Proving the ground-state spin of a C₇H₅ anion with two triangles as the repulsion varies

The neutral parent is C₇H₅, with the SMILES [CH2]C1=CC1=C1C=C1. Its seven carbons, numbered in that order, have one π orbital each, and the eight bonds are 1–2–…–7, 2–4 and 5–7. The Hamiltonian is H = −t Σ hᵢⱼ + U Σ nᵢ↑nᵢ↓, where hᵢⱼ = Σσ (c†ᵢσ cⱼσ + h.c.) hops along a bond. Here t = 1, so energies are in units of t.

E(S) is the finite model's lowest energy with eight electrons and total spin S. Which spin is lowest at each point of 3 ≤ U ≤ 12?

Lower bounds are rounded down, intervals where the spin is proved are rounded inwards, and those that contain a crossing outwards. Percentages come from the printed intervals.

The Hückel levels are −2.476, −1.841, −0.354, 0.502, 1, 1.382 and 1.786, so eight free electrons close a shell below a gap of 0.498. Values on a grid prove nothing in between, but each E is a minimum of functions linear in U, and so is concave. It therefore lies above the chord through any two lower bounds, between their points, and below the straight line ⟨H(U)⟩ of any one trial state, whose slope is that state's number of doubly occupied sites. The lower bounds below come from verified Cholesky factorizations (the numbers of multiplets are 490 for S = 0 and 588 for S = 1; 1.7 s in all), and the lines from the lowest state at each point, rounded upwards.

U | E(0) ≥ | line above E(0) | E(1) ≥ | line above E(1) | other spins ≥
3 | −2.4601 | −7.2871 + 1.6091U | −2.3729 | −7.0277 + 1.5517U | −1.5275
4 | −0.9326 | −6.7494 + 1.4543U | −0.8910 | −6.5642 + 1.4184U | −0.2000
5 | 0.4629 | −6.2527 + 1.3432U | 0.4752 | −6.1218 + 1.3195U | 1.0534
5.5 | 1.1235 | −6.0282 + 1.3004U | 1.1250 | −5.9183 + 1.2807U | 1.6580
5.6 | 1.2531 | −5.9853 + 1.2926U | 1.2527 | −5.8792 + 1.2736U | 1.7774
6 | 1.7643 | −5.8206 + 1.2642U | 1.7568 | −5.7286 + 1.2476U | 2.2505
7 | 2.9987 | −5.4542 + 1.2076U | 2.9769 | −5.3904 + 1.1954U | 3.4057
8 | 4.1845 | −5.1459 + 1.1664U | 4.1521 | −5.1031 + 1.157U | 4.5299
10 | 6.4583 | −4.6659 + 1.1125U | 6.4107 | −4.6522 + 1.1063U | 6.7142
12 | 8.6486 | −4.3164 + 1.0805U | 8.5906 | −4.3217 + 1.0761U | 8.8429

The lines above E(1) from U = 10 and 12 meet at U ≈ 10.9437, at a height of 7.4548. The nearest rival chord, under E(0), is at 7.4918 there and clears both ends too, so S = 1 on that whole interval. Between U = 5 and 4, the chord under E(1) minus the line −6.2527 + 1.3432U above E(0) goes from 0.0119 to −0.0111, which gives S = 0 from 5 down to 4.483. Between U = 6 and 5.6, the chord under E(0) minus the line −5.7286 + 1.2476U above E(1) goes from 0.0073 to −0.00486, which gives S = 1 from 6 down to 5.760. The points were chosen one at a time, each near the middle of a long stretch that was still open. Using every interval's chords and the lines from its two ends, they decide this much:

point added | proved | share of the range left open
3 and 12 | S = 0 on (3, 3.22); S = 1 on (11.64, 12) | 94%
8 | S = 0 on (3, 3.28); S = 1 on (7.82, 8.77) and (10.57, 12) | 70%
6 | S = 0 on (3, 3.37); S = 1 on (5.96, 6.19), (7.41, 8.77) and (10.57, 12) | 62%
5 | S = 0 on (3, 3.46) and (4.86, 5.19); S = 1 on (5.87, 6.19), (7.41, 8.77) and (10.57, 12) | 57%
10 | S = 0 on (3, 3.46) and (4.86, 5.19); S = 1 on (5.87, 6.19) and (7.41, 12) | 37%
4 | S = 0 on (3, 4.46) and (4.49, 5.19); S = 1 on (5.87, 6.19) and (7.41, 12) | 21%
7 | S = 0 on (3, 4.46) and (4.49, 5.19); S = 1 on (5.87, 12) | 7.9%
5.5 | S = 0 on (3, 4.46) and (4.49, 5.52); S = 1 on (5.79, 12) | 3.3%
5.6 | S = 0 on (3, 4.467) and (4.483, 5.564); S = 1 on (5.594, 12) | 0.51%

The singlet and the triplet cross somewhere in 5.564 ≤ U ≤ 5.594. At U = 5.6 their lines' slopes are 1.2926 and 1.2736, so raising U favours the triplet.